Which solvable potential comes closest to a soft-core van der Waals well?

In the continuum in three dimensions, H = −∇² + V(r) (ħ = 1, mass ½), with V(r) = −50/(1 + r⁶). With n radial nodes, bound the level (n = 0, ℓ = 3) by pointwise comparison with solvable potentials. Errors, in brackets, are relative to the binding energy.

Bounds are rounded outwards (lower ones down, upper ones up). Errors and the gap come from the printed numbers.

Let U be V plus the centrifugal term. If U − W ≥ c everywhere, min–max puts each level above c plus W's level, and U − W ≤ c puts it below. Each c is proved in interval arithmetic, for rounded parameters. Only some of the forms tried are listed. On each side the last is the best, leaving aside any that barely improves on a simpler one. Errors are measured from the middle of the node count's interval.

For n = 0, ℓ = 3, U = −50/(1 + r⁶) + 12/r², and a validated node count gives −8.237 < E < −8.236.
- The Morse form, W = α²b²(e^(−2α(r − s)) − 2e^(−α(r − s))), has the level −α²(b − n − ½)² if b > n + ½, on the whole line, which only lowers it. With α = 2.8, s = 0.714 and b = 1.67: W = 21.864976[e^(−5.6(r − 0.714)) − 2e^(−2.8(r − 0.714))] and U − W ≥ −0.08, tightest at r ≈ 0.83 and ∞. Adding −(2.8·1.17)² ≈ −10.732 gives E ≥ −10.82 (31%).
- The Kratzer form, W = s(s − 1)/r² − b/r, has the level −b²/(2n + 2s)². With s = 8.55 and b = 174: W = 64.5525/r² − 174/r and U − W ≤ 96.816, tightest at r ≈ 0.65 and 1.1. Adding −(174/17.1)² ≈ −103.540 gives E ≤ −6.72 (18%).
- The pseudoharmonic form, W = s(s − 1)/r² + b²r², has the level b(4n + 2s + 1). With s = 4.4 and b = 6.62: W = 14.96/r² + 43.8244r² and U − W ≤ −71.645, tightest at r ≈ 0.56 and 0.96. Adding 6.62·9.8 ≈ 64.876 gives E ≤ −6.76 (18%).
- The Pöschl–Teller form, W = α²s(s − 1)/sinh²(αr) − α²b(b + 1) sech²(αr), has the level −α²(b − s − 2n)² if b > s + 2n. With α = 0.95, s = 5.16 and b = 11.9: W = 19.372704/sinh²(0.95r) − 138.542775 sech²(0.95r) and U − W ≤ 33.857, tightest at r ≈ 0.63 and 1.0. Adding −(0.95·6.74)² ≈ −40.998 gives E ≤ −7.14 (13%).
The gap is 45%. This is how far the two best curves lie from U:
r | 0.48 | 0.66 | 0.87 | 1.1 | 1.4
probability inside r | 2% | 15% | 51% | 83% | 97%
Morse, below | 5.90 | 2.73 | 0.18 | 4.28 | 6.28
Pöschl–Teller, above | 4.83 | 0.07 | 0.83 | 0.18 | 6.00